A particle in a wavy disc with the harmonics 3 and 5

A hard wall follows (1.25ρ cos t, ρ sin t), with ρ = 1 + 0.05 cos 3t − 0.05 cos 5t. Bound the lowest eigenvalue λ of the continuum −∇² inside.

Bounds, including those on the sums u and v, are rounded outwards (lower ones down, upper ones up). Percentages come from the printed bounds.

The area is 1.253125π, so Faber–Krahn gives λ ≥ 4.615. In polar coordinates, these two sums solve −∇²ψ = k²ψ exactly, for k = 2.16 and 2.24:

u = J₀(2.16r) − 0.05 J₁(2.16r) cos θ + 0.32 J₂(2.16r) cos 2θ + 0.46 J₃(2.16r) cos 3θ − 3.5 J₅(2.16r) cos 5θ
v = J₀(2.24r) − 0.06 J₁(2.24r) cos θ + 0.34 J₂(2.24r) cos 2θ + 0.43 J₃(2.24r) cos 3θ + 0.08 J₄(2.24r) cos 4θ − 2.9 J₅(2.24r) cos 5θ

Along the part of the wall that symmetry doesn't repeat, with each term rounded to three decimals and left out if that gives zero:

t | r, θ | u on the wall | v on the wall
0° | 1.250, 0.0° | −0.142 − 0.022 + 0.150 + 0.117 − 0.096 = 0.007 | −0.185 − 0.025 + 0.162 + 0.117 + 0.009 − 0.093 = −0.015
15° | 1.263, 12.1° | −0.154 − 0.021 + 0.138 + 0.096 − 0.049 = 0.010 | −0.196 − 0.023 + 0.149 + 0.096 + 0.006 − 0.048 = −0.016
30° | 1.244, 24.8° | −0.137 − 0.020 + 0.097 + 0.031 + 0.052 = 0.023 | −0.180 − 0.023 + 0.105 + 0.031 − 0.001 + 0.051 = −0.017
45° | 1.132, 38.7° | −0.021 − 0.020 + 0.031 − 0.042 + 0.060 = 0.008 | −0.066 − 0.023 + 0.034 − 0.042 − 0.006 + 0.059 = −0.044
60° | 0.988, 54.2° | 0.147 − 0.017 − 0.038 − 0.066 − 0.001 = 0.025 | 0.103 − 0.019 − 0.043 − 0.068 − 0.003 − 0.001 = −0.031
75° | 0.933, 71.5° | 0.215 − 0.009 − 0.091 − 0.050 − 0.026 = 0.039 | 0.172 − 0.011 − 0.101 − 0.051 + 0.001 − 0.025 = −0.015
90° | 1.000, 90.0° | 0.133 − 0.124 = 0.009 | 0.088 − 0.137 + 0.004 = −0.045
105° | 1.104, 108.5° | 0.011 + 0.008 − 0.109 + 0.074 + 0.055 = 0.039 | −0.035 + 0.010 − 0.120 + 0.075 + 0.002 + 0.054 = −0.014
120° | 1.148, 125.8° | −0.038 + 0.015 − 0.045 + 0.093 + 0.001 = 0.026 | −0.083 + 0.017 − 0.049 + 0.094 − 0.005 + 0.001 = −0.025
135° | 1.132, 141.3° | −0.021 + 0.020 + 0.031 + 0.042 − 0.060 = 0.012 | −0.066 + 0.023 + 0.034 + 0.042 − 0.006 − 0.059 = −0.032
150° | 1.141, 155.2° | −0.030 + 0.023 + 0.091 − 0.026 − 0.036 = 0.022 | −0.076 + 0.026 + 0.100 − 0.026 − 0.001 − 0.035 = −0.012
165° | 1.207, 167.9° | −0.100 + 0.023 + 0.134 − 0.088 + 0.041 = 0.010 | −0.144 + 0.026 + 0.146 − 0.088 + 0.005 + 0.039 = −0.016
180° | 1.250, 180.0° | −0.142 + 0.022 + 0.150 − 0.117 + 0.096 = 0.009 | −0.185 + 0.025 + 0.162 − 0.117 + 0.009 + 0.093 = −0.013

A fine grid with a bound on the second derivative proves u ≥ 0.0065 and v ≤ −0.0091 on the whole wall. As v(0) = 1, a nodal domain of v lies inside, so λ ≤ 2.24² = 5.0176. If u were negative somewhere inside, that nodal domain would have the level 2.16², and so by Faber–Krahn an area of at least 1.239π. For r ≤ 0.15, |Jₘ(x)| ≤ (x/2)ᵐ/m! gives u ≥ J₀(0.324) − 0.013 > 0. The remaining area 1.230625π is too small. So u is positive, and by Barta λ ≥ 2.16² = 4.6656. Linear programs for the coefficients, which must leave a margin for the gaps in the grid, give:

highest order | lower | upper | gap/upper | time
0 | 3.61 | 6.65 | 46% | 0.2 s
1 | 3.65 | 5.96 | 39% | 0.3 s
2 | 4.11 | 5.54 | 26% | 0.4 s
4 | 4.34 | 5.28 | 18% | 0.5 s
7 | 4.72 | 4.93 | 4.3% | 0.6 s
11 | 4.798 | 4.849 | 1.1% | 1.0 s
17 | 4.816 | 4.832 | 0.33% | 1.2 s

The best lower bound, 4.816, beats Faber–Krahn by 4.4%.